One- and two-photon Jaynes–Cummings model with a Kerr term: lowest level of a sector

A doublet (σz = ±1, σ₊ = σ₋† = |↑⟩⟨↓|) couples to an untruncated oscillator a. In units of a's quantum,
H = a†a + σz + 0.02a†²a² + 0.6(a²σ₊ + a†²σ₋) + (aσ₊ + a†σ₋).
Enclose the lowest energy E among the states that H connects to |1,↓⟩ (one quantum).

Bounds are rounded outwards (lower ones down, upper ones up). Gaps, misses and percentage errors come from the printed numbers.

a²σ₊ annihilates |1,↓⟩, and aσ₊ and a†²σ₋ alternately generate |1,↓⟩, |0,↑⟩, |2,↓⟩, |1,↑⟩, |3,↓⟩, …. In this chain d(n) = ⟨n|H|n⟩ and β(n) = ⟨n−1|H|n⟩², counting sites from 0.
|j+1,↓⟩: d(2j) = (j+1) − 1 + 0.02j(j+1) = 0.02j² + 1.02j, β(2j) = 0.36j(j+1).
|j,↑⟩: d(2j+1) = 0.02j² + 0.98j + 1, β(2j+1) = j+1.
Thus d = 0, 1, 1.04, 2, 2.12, 3.04, 3.24, 4.12, … and β = 0, 1, 0.72, 2, 2.16, 3, 4.32, 4, ….

For any weight q > 0, a link can lower the energy by at most qψ(n)² + (β/q)ψ(n−1)², by a completed square. So H ≥ diag R, with R(n) = d(n) − q(n) − β(n+1)/q(n+1) and q(0) = 0. The weights q(2j) = 0.75(j+1) and q(2j+1) = 0.8(j+1) give, for n ≥ 1,
R(2j) = 0.02j² + 1.02j − 0.75(j+1) − 1.25 = 0.02j² + 0.27j − 2,
R(2j+1) = 0.02j² + 0.98j + 1 − 0.8(j+1) − 0.48(j+1) = 0.02j² − 0.3j − 0.28.
So R = −1.25, −0.28, −1.71, −0.56, −1.38, … and E ≥ R(2) = −1.71.

Now keep sites 0 to 11 exact. For the tail, q(2j) = 0.625(j+1) and q(2j+1) = 0.625(j+1) give, for n ≥ 1,
R(2j) = 0.02j² + 1.02j − 0.625(j+1) − 1.6 = 0.02j² + 0.395j − 2.225,
R(2j+1) = 0.02j² + 0.98j + 1 − 0.625(j+1) − 0.576(j+1) = 0.02j² − 0.221j − 0.201.
Beyond site 11, R(n) ≥ R(13) = −0.807 ≥ x = −0.933, so there the pivots of H − x, eliminated inwards by p(n) = d(n) − x − β(n+1)/p(n+1), are at least q(n). From q(12) = 4.375, rounding down:
p(11): 7.333 − 15.12/4.375 → 3.877
p(10): 6.533 − 6/3.877 → 4.985
p(9): 6.173 − 10.8/4.985 → 4.006
p(8): 5.333 − 5/4.006 → 4.084
p(7): 5.053 − 7.2/4.084 → 3.29
p(6): 4.173 − 4/3.29 → 2.957
p(5): 3.973 − 4.32/2.957 → 2.512
p(4): 3.053 − 3/2.512 → 1.858
p(3): 2.933 − 2.16/1.858 → 1.77
p(2): 1.973 − 2/1.77 → 0.843
p(1): 1.933 − 0.72/0.843 → 1.078
p(0): 0.933 − 1/1.078 → 0.005
All are positive, so E ≥ −0.933. The state ψ = (50, −47, 47, −38, 30, −20, 14, −9, 6, −3, 2, −1) has Σψ² = 9989 and Σdψ² = 2209 + 2297.36 + 2888 + 1908 + 1216 + 635.04 + 333.72 + 158.4 + 47.16 + 22.4 + 6.4 = 11721.48, and the links subtract 2(Σ|ψ(n−1)ψ(n)|√β(n)) ≥ 21017.1, so ⟨H⟩ ≤ (11721.48 − 21017.1)/9989 ≤ −0.93.

The coupling lowers the level by S = d(0) − E ≈ 0.931. Each row is a separate certificate, whose pivots keep more digits than the worked ones.
last site kept | lower (pivots) | upper (chain cut there) | gap/S | time
1 | −1.81 (tail) | −0.61 | 1.3 | 3 ms
3 | −1.36 (tail) | −0.82 | 0.58 | 3 ms
6 | −0.943 | −0.917 | 0.028 | 3 ms
9 | −0.9324 | −0.9300 | 0.0026 | 4 ms
13 | −0.931164 | −0.931141 | 2.5e-5 | 4 ms
17 | −0.931150791 | −0.931150722 | 7.4e-8 | 4 ms
(tail): set by the least R further out.

The bound −1.71 misses by 84% of S, of which 88% is ⟨R⟩ − R(2) and 12% the dropped squares. Uncertified, ⟨a†a⟩ ≈ 1.32 and ⟨σz⟩ ≈ −0.176.

Second-order perturbation theory about site 0 gives 0 − 1/1 ≈ −1.000, which is too low by 7.4% of S. Fourth order adds (1/1²)(1/1 − 0.72/1.04) ≈ 0.308, and the sum, −0.692, is too high by 26% of S.

With the couplings scaled by λ, new round weights, and the miss and S taken from each row's upper bound:
λ | bound from the least R | E | its miss/S
0.25 | −0.0950 | [−0.0614, −0.0613] | 55%
0.5 | −0.3125 | [−0.2359, −0.2358] | 33%
1.5 | −4.36 | [−2.87, −2.86] | 52%
2 | −8.72 | [−7.17, −7.16] | 22%
3 | −26.00 | [−23.82, −23.81] | 9.2%